A four-state model of the mean square charge of P in phosphonium, bounded by hand

Phosphonium, PH₄⁺, is a regular tetrahedron with twofold axes x, y and z. It has P–H = 1.41 Å. Take the Coulomb Hamiltonian Ĥ of 8 electrons (10 more are frozen) in 8 orbitals: 3a₁² 2t₂⁶ of Hartree–Fock (RHF) in cc-pVDZ, and the 4 virtual combinations closest to the STO-3G space. A is the mean square charge of P, (n − 5)², where n counts the electrons in its valence atomic orbitals. Atomic orbitals are the valence STO-3G functions, projected on the active orbitals and Löwdin-orthogonalized.

Keep only the RHF determinant Φ and the normalized parts 2t₂² → 3t₂² of ĤΦ, 2t₂ → 3t₂ of AΦ and 3a₁ 2t₂ → 4a₁ 3t₂ of ĤΦ. In that order, rounding defines a finite model. With rows separated by semicolons, the energy above Φ's, in 0.01 Eh, is
H = [0, 19, 0, 14; 19, 138, −4, −10; 0, −4, 80, −2; 14, −10, −2, 180],
and A = 2.873 + 0.1B, with
B = [0, 12, 22, 13; 12, 7, 17, 10; 22, 17, 23, 11; 13, 10, 11, 18].
Enclose ⟨B⟩ in the lowest eigenvector ψ of H, whose eigenvalue is E₀. Bounds are rounded outwards.

The bounds on s² and 2sΔ, and the second proof's energy U, are rounded up before they are used. Widths and the percentage come from the printed numbers.

Without its first row and column, H has Gershgorin discs that start at 138 − 4 − 10 = 124, 80 − 4 − 2 = 74 and 180 − 10 − 2 = 168. By interlacing, its second eigenvalue is at least β = 74. The discs of B give −47 ≤ B ≤ 73. A trial vector with mean energy U and variance σ² is within an angle of ψ whose sine s obeys s² ≤ σ²/(σ² + (β − U)²). If B has mean b and variance Δ² in it, splitting ψ along and across it gives b − 2sΔ − s²(b + 47) ≤ ⟨B⟩ ≤ b + 2sΔ + s²(73 − b).

Φ itself has U = b = 0, σ² = 19² + 14² = 557 and Δ² = 12² + 22² + 13² = 797. So s² ≤ 557/(557 + 74²) ≈ 0.0924, 2sΔ ≤ 17.2, and ⟨B⟩ lies in [−22, 24].

First-order perturbation theory gives (1, −19/138, 0/80, −14/180), and 20 times that rounds to v = (20, −3, 0, −2). Then v·v = 413, Hv = (−85, −14, 16, −50) and Bv = (−62, 199, 367, 194), so U = −1558/413 ≈ −3.7724, σ² = 10177/413 − U² ≈ 10.411, b = −2225/413 ≈ −5.387 and Δ² = 215770/413 − b² ≈ 493.4. So s² ≤ 10.411/(10.411 + 77.772²) ≈ 0.00172, 2sΔ ≤ 1.85, and ⟨B⟩ lies in [−7.4, −3.4].

Correcting each entry but the first by its residual over H_ii − U gives (20, −3 + 25.3/141.8, −16/83.8, −2 + 57.5/183.8), and 5 times that rounds to v = (100, −14, −1, −8). Then v·v = 10261, Hv = (−378, 52, −8, 102) and Bv = (−294, 1005, 1851, 1005), so U = −39336/10261 ≈ −3.833544, σ² = 156056/10261 − U² ≈ 0.51259, b = −53361/10261 ≈ −5.200 and Δ² = 5532687/10261 − b² ≈ 512.2. So s² ≤ 0.51259/(0.51259 + 77.834²) ≈ 8.47×10⁻⁵, 2sΔ ≤ 0.417, and ⟨B⟩ lies in [−5.63, −4.77].

A second proof needs no gap. If H + λB − L is positive, its mean in ψ gives λ⟨B⟩ ≥ L − E₀ ≥ L − U, with U = −3.8335 from the last v. Each L is just under the lowest eigenvalue of H + λB, found numerically, at the best of 12 round λ of each sign. For λ = 0.02 and L = −3.9431 that matrix is [3.9431, 19.24, 0.44, 14.26; 19.24, 142.0831, −3.66, −9.8; 0.44, −3.66, 84.4031, −1.78; 14.26, −9.8, −1.78, 184.3031]. Eliminating from the last row up, exactly but shown rounded, leaves [2.83977, 19.99825, 0.57772; 19.99825, 141.562, −3.75465; 0.57772, −3.75465, 84.38591], then [2.83581, 20.02396; 20.02396, 141.39494], and finally 2.83581 − 20.02396²/141.39494 ≈ 8×10⁻⁵. All pivots are positive, so ⟨B⟩ ≥ (−3.9431 + 3.8335)/0.02 = −5.48.

For λ = −0.02 and L = −3.734 that matrix is [3.734, 18.76, −0.44, 13.74; 18.76, 141.594, −4.34, −10.2; −0.44, −4.34, 83.274, −2.22; 13.74, −10.2, −2.22, 183.374]. Eliminating from the last row up, exactly but shown rounded, leaves [2.70448, 19.52427, −0.27366; 19.52427, 141.02663, −4.46349; −0.27366, −4.46349, 83.24712], then [2.70358, 19.5096; 19.5096, 140.78731], and finally 2.70358 − 19.5096²/140.78731 ≈ 4×10⁻⁵. All pivots are positive, so ⟨B⟩ ≤ (−3.734 + 3.8335)/(−0.02) = −4.975.

The second proof's interval is 1.7 times narrower than the first proof's best. Together they put ⟨B⟩ in [−5.48, −4.975], and this model's ⟨A⟩ in [2.325, 2.3755]. Diagonalization (uncertified) gives E₀ = −3.8364, a second eigenvalue of 79.7 against β = 74, and ⟨B⟩ = −5.228, of whose size the width is 9.7%. With all ¹A states of these orbitals, ⟨A⟩ would be 2.37; the bounds cover neither the truncation nor the rounding.